Ground-space overlaps and the gap of a qutrit chain with a matrix-product ground state

On an infinite chain with the states |0⟩, |1⟩, |2⟩, Ω has amplitudes ⋯A(s₁)A(s₂)⋯, where
A(0) = [[3,0], [0,−2]]
A(1) = [[0,1], [1,0]]
A(2) = [[1,0], [0,1]]
In H = Σhᵢ, each h projects 2 adjacent sites on the kernel of their density matrix in Ω. Bound the bulk gap Δ.

All bounds are rounded outwards (lower ones down, upper ones up). Percentages come from the printed bounds.

The entries of A(s₁)A(s₂) give the 2-site states that occur in Ω:
(1,1): 9|00⟩ + 3|02⟩ + |11⟩ + 3|20⟩ + |22⟩
(1,2): 3|01⟩ − 2|10⟩ + |12⟩ + |21⟩
(2,1): −2|01⟩ + 3|10⟩ + |12⟩ + |21⟩
(2,2): 4|00⟩ − 2|02⟩ + |11⟩ − 2|20⟩ + |22⟩
They span 4 of 9 dimensions. Products of length 2 span all 2×2 matrices and 3 sites have exactly 4 zero-energy states. So on any longer stretch those differ only by their end indices, and Ω is the infinite chain's only one.

Lower bounds. Let εₘ be the least nonzero level of m consecutive terms with open ends. Terms more than 1 apart commute, so their products are ≥ 0, and ‖h‖ ≤ 1. Squaring the block and adding its translates, as Knabe did, then gives Δ ≥ (mεₘ − 1)/(m − 1), which no length below makes positive. A semidefinite program also finds a γ for which H² − γH splits into positive m-term pieces and positive distant products, so Δ ≥ γ.
m | largest matrix | εₘ ≥ | unknowns in the program | γ | seconds
2 | 14 | 0.2312 | 9 | fails (≈ −0.41) | 0.01
3 | 41 | 0.1425 | 144 | fails (≈ −0.061) | 0.04
4 | 122 | 0.0915 | 1521 | 0.00679 | 2
5 | 365 | 0.0708 | – | not run | 0.1

The transfer map E(X) = ΣA(s)XA(s)ᵀ is [[10,1], [1,5]] on X₁₁,X₂₂ and [[−5,1], [1,−5]] on X₁₂,X₂₁. From (x + 6)(x + 4)(x² − 15x + 49) = 0 its top eigenvalue is λ = (15 + √29)/2, with left eigenvector L = diag(1, 0.1926) and right R = diag(1, 0.1926). The next in modulus is −6, so the correlation length is 1.89.

Inner products of n-site ground states are entries of Eⁿ, here block by block:
E²: [[101,15], [15,26]]; [[26,−10], [−10,26]]
E³: [[1025,176], [176,145]]; [[−140,76], [76,−140]]
E⁴: [[10426,1905], [1905,901]]; [[776,−520], [−520,776]]
They fix δ = ‖G_XY G_YZ − G_XYZ‖, where G projects on the zero-energy states of adjacent stretches X, Y, Z. Following Fannes, Nachtergaele and Werner, cover the chain by blocks XY of m terms, s = |X| = |Z| sites apart. Each is at least εₘ(1 − G), and those projectors add up to an operator with gap at least 1 − 2δ. Averaging over the s placements gives Δ ≥ (s/m)εₘ(1 − 2δ):
2+1+2 sites: δ ≤ 0.803, no bound
2+2+2 sites: δ ≤ 0.602, no bound
3+2+3 sites: δ ≤ 0.6, no bound
3+3+3 sites: δ ≤ 0.411, Δ ≥ (3/5)·0.0708·0.178 ≥ 0.00756
Nachtergaele's martingale method instead sorts an excitation by the leftmost site Z at which it leaves the ground space. If YZ has n sites and m terms, X is infinite and δ√n < 1, then Δ ≥ εₘ(1 − δ√n)²/m:
∞+2+1 sites: δ ≤ 0.523, δ√3 ≤ 0.906, Δ ≥ 0.2312·0.094²/2 ≥ 0.00102
∞+3+1 sites: δ ≤ 0.346, δ√4 ≤ 0.692, Δ ≥ 0.1425·0.308²/3 ≥ 0.00450
∞+4+1 sites: δ ≤ 0.221, δ√5 ≤ 0.495, Δ ≥ 0.0915·0.505²/4 ≥ 0.00583
∞+5+1 sites: δ ≤ 0.138, δ√6 ≤ 0.339, Δ ≥ 0.0708·0.661²/5 ≥ 0.00618

One site has density matrix [[0.8655,0,0.2768], [0,0.0364,0], [0.2768,0,0.0981]]. A single mode Σₓe^(ikx)(Oₓ − ⟨O⟩)Ω is orthogonal to Ω, so Δ is at most its energy f/S, where f and S are the Fourier sums over all x of ⟨O₀†HOₓ⟩ and of the connected Cₓ = ⟨O₀†Oₓ⟩. Cₓ and S come from unrounded values:
O | ⟨O⟩ | C₀, C₁, C₂ | f | k | S | Δ ≤
|0⟩⟨0| | 0.865 | 0.116, 0.00830, 0.00391 | 0.158 − 0.0476 cos k | 0 | 0.148 | 0.746
|0⟩⟨1| | 0 | 0.0364, −0.0214, 0.0189 | 0.01357 + 0.001834 cos k | π | 0.1906 | 0.0616
|0⟩⟨2| | 0.277 | 0.0215, 0.00830, 0.00391 | 0.01866 − 0.0005955 cos k | 0 | 0.05291 | 0.342
|1⟩⟨0| | 0 | 0.865, −0.0214, 0.0189 | 0.554 + 0.298 cos k | π | 1.02 | 0.251
|1⟩⟨1| | 0.0364 | 0.0351, 0.00830, 0.00391 | 0.03996 − 0.002938 cos k | 0 | 0.06652 | 0.557
|1⟩⟨2| | 0 | 0.0981, 0.00357, −0.000809 | 0.06463 + 0.04538 cos k | π | 0.09109 | 0.212
|2⟩⟨0| | 0.277 | 0.789, 0.00830, 0.00391 | 1.044 − 0.4812 cos k | 0 | 0.8203 | 0.687
|2⟩⟨1| | 0 | 0.0364, 0.00357, −0.000809 | 0.04281 + 0.02062 cos k | π | 0.02942 | 0.755
|2⟩⟨2| | 0.0981 | 0.0885, 0, 0 | 0.1182 − 0.05873 cos k | 0 | 0.08848 | 0.673
Optimizing a plane wave of one tensor that replaces the A's on 1, 2, 3, 4, 5 sites (8, 24, 72, 216, 648 parameters, 2 s) gives Δ ≤ 0.0407, 0.0403, 0.0401, 0.0400, 0.0399 at k = π.

So 0.00756 ≤ Δ ≤ 0.0399, a width of 81% of the upper bound. Overlapping blocks reach 19% of the upper bound, and the martingale method 15%.